The ground-state spin of Cu₁₄ as a triakis octahedron

All 14 sites are Cu²⁺ (s = 1/2). H = Σ J Sᵢ·Sⱼ over 36 bonds (model values, cm⁻¹):
J = 100 on the path 1–2–…–13, 1–4, 1–12, 2–4, 2–6, 2–7, 2–8, 2–12, 2–14, 3–6, 4–6, 4–10, 4–12, 4–13, 5–10, 6–8, 6–9, 6–10, 8–10, 8–11, 8–12, 8–14, 10–12, 10–13, 12–14
Without diagonalizing, which total spin from 0 to 7 has the least energy E(S)? M is the total Sᶻ.

Bounds are rounded outwards (lower ones down, upper ones up) unless marked “about”. Differences and the percentage come from the printed bounds.

Lieb–Mattis fails on the loop 1–2–4–1, with its 3 antiferromagnetic bonds. A best collinear state turns 2, 4, 8, 10 down and frustrates 12 bonds, for an energy −900 + 2×300 = −300 and |M| = 3. Others tie with it at |M| = 0, 1 and 2. A matrix-product state certifies E(1) ≤ −668.64. Any sector with a lower bound above that is out.

Split H − (3700/11)M into solvable pieces and their symmetry images, whose minima add up to a lower bound. S(A) sums the spins on the sites A, and a ⊗ b → c gives the sizes of two spins and of their sum. M′ is a piece's own M:
  (50/11) S₂·S(1,3) − (75/11)M′ is least at 1/2 ⊗ 1 → 1/2: (50/11)×(−1) − (75/11)×(1/2) = −175/22 [24 images]
  (150/11) S₂·S(1,3,7) − (300/11)M′ is least at 1/2 ⊗ 3/2 → 1: (150/11)×(−5/4) − (300/11)×1 = −975/22 [24 images]
  25 S(1,2,4,12)² − 50M′ is least at spin 0: 25×0 − 50×0 = 0 [8 images]
Bonds in several pieces get their full J: 50 + 3×150/11 + 2×50/11 = 100 on 1–2; 2×50 = 100 on 2–4 (and bonds equivalent by symmetry). The pieces' fields total 50 + 9×300/11 + 6×75/11 = 3700/11 on 1, 3, 5, 7, 9, 11, 13, 14; 4×50 + 4×300/11 + 4×75/11 = 3700/11 on 2, 4, 6, 8, 10, 12. Subtract the squares' s(s+1) terms, 600. The sum is −24×175/22 − 24×975/22 − 600 = −20400/11, so at M = S, E(S) ≥ −20400/11 + (3700/11)S. That reaches −668.64 at S ≈ 3.53, and excludes S ≥ 4.

A moment bound minimizes ⟨H⟩ requiring only ⟨O†O⟩ ≥ 0 for spin polynomials O of a given degree (at degree 3, scalars and vectors on connected sites), and that S² acts as S(S+1) in the moments used. Optimality adds two facts about a sector's lowest state: ⟨[H, Sᵢ·Sⱼ×Sₖ]⟩ = 0, and ⟨[O, [H, O]]⟩ ≥ 0 for O = Σ c Sᵢ·Sⱼ. Certified bounds on E(S) (costs are for S = 1), with a dash where one wasn't run:
S | multiplets | degree 1 (7 moments, <0.1 s) ≥ | degree 2 (102, <0.1 s) ≥ | + optimality (102, 0.2 s) ≥ | + degree 3 (709, 3 s) ≥ | trial ≤
0 | 429 | −1039.24 | −664.83 | −656.04 | −636.30 | −626.49
1 | 1001 | −1046.26 | −694.99 | −689.15 | −673.61 | −668.64
2 | 1001 | −1050.01 | −660.91 | −653.98 | −622.50 | −606.71
3 | 637 | −1050.01 | −552.23 | – | – | –
The spins not listed are already excluded.

Degree 1 removes none; degree 2 removes S = 0, 2 and 3. E(1) is enclosed to 4.97 cm⁻¹ (0.74% of 668.64). So the ground state has S = 1. The lowest level of another spin lies between −636.3 + 668.64 = 32.34 and −626.49 + 673.61 = 47.12 cm⁻¹ higher. In H − hM, no higher spin crosses before h = −622.5 + 668.64 = 46.14 cm⁻¹, about 49 T at g = 2 (0.9337 cm⁻¹ per tesla).

Uncertified mean ⟨Sᶻᵢ⟩ at M = S = 1 in the last relaxation (trial state in brackets): 0.23 (0.24) on {1,3,5,7,9,11,13,14}, −0.15 (−0.15) on {2,4,6,8,10,12}. Over all sites they add up to M, apart from rounding.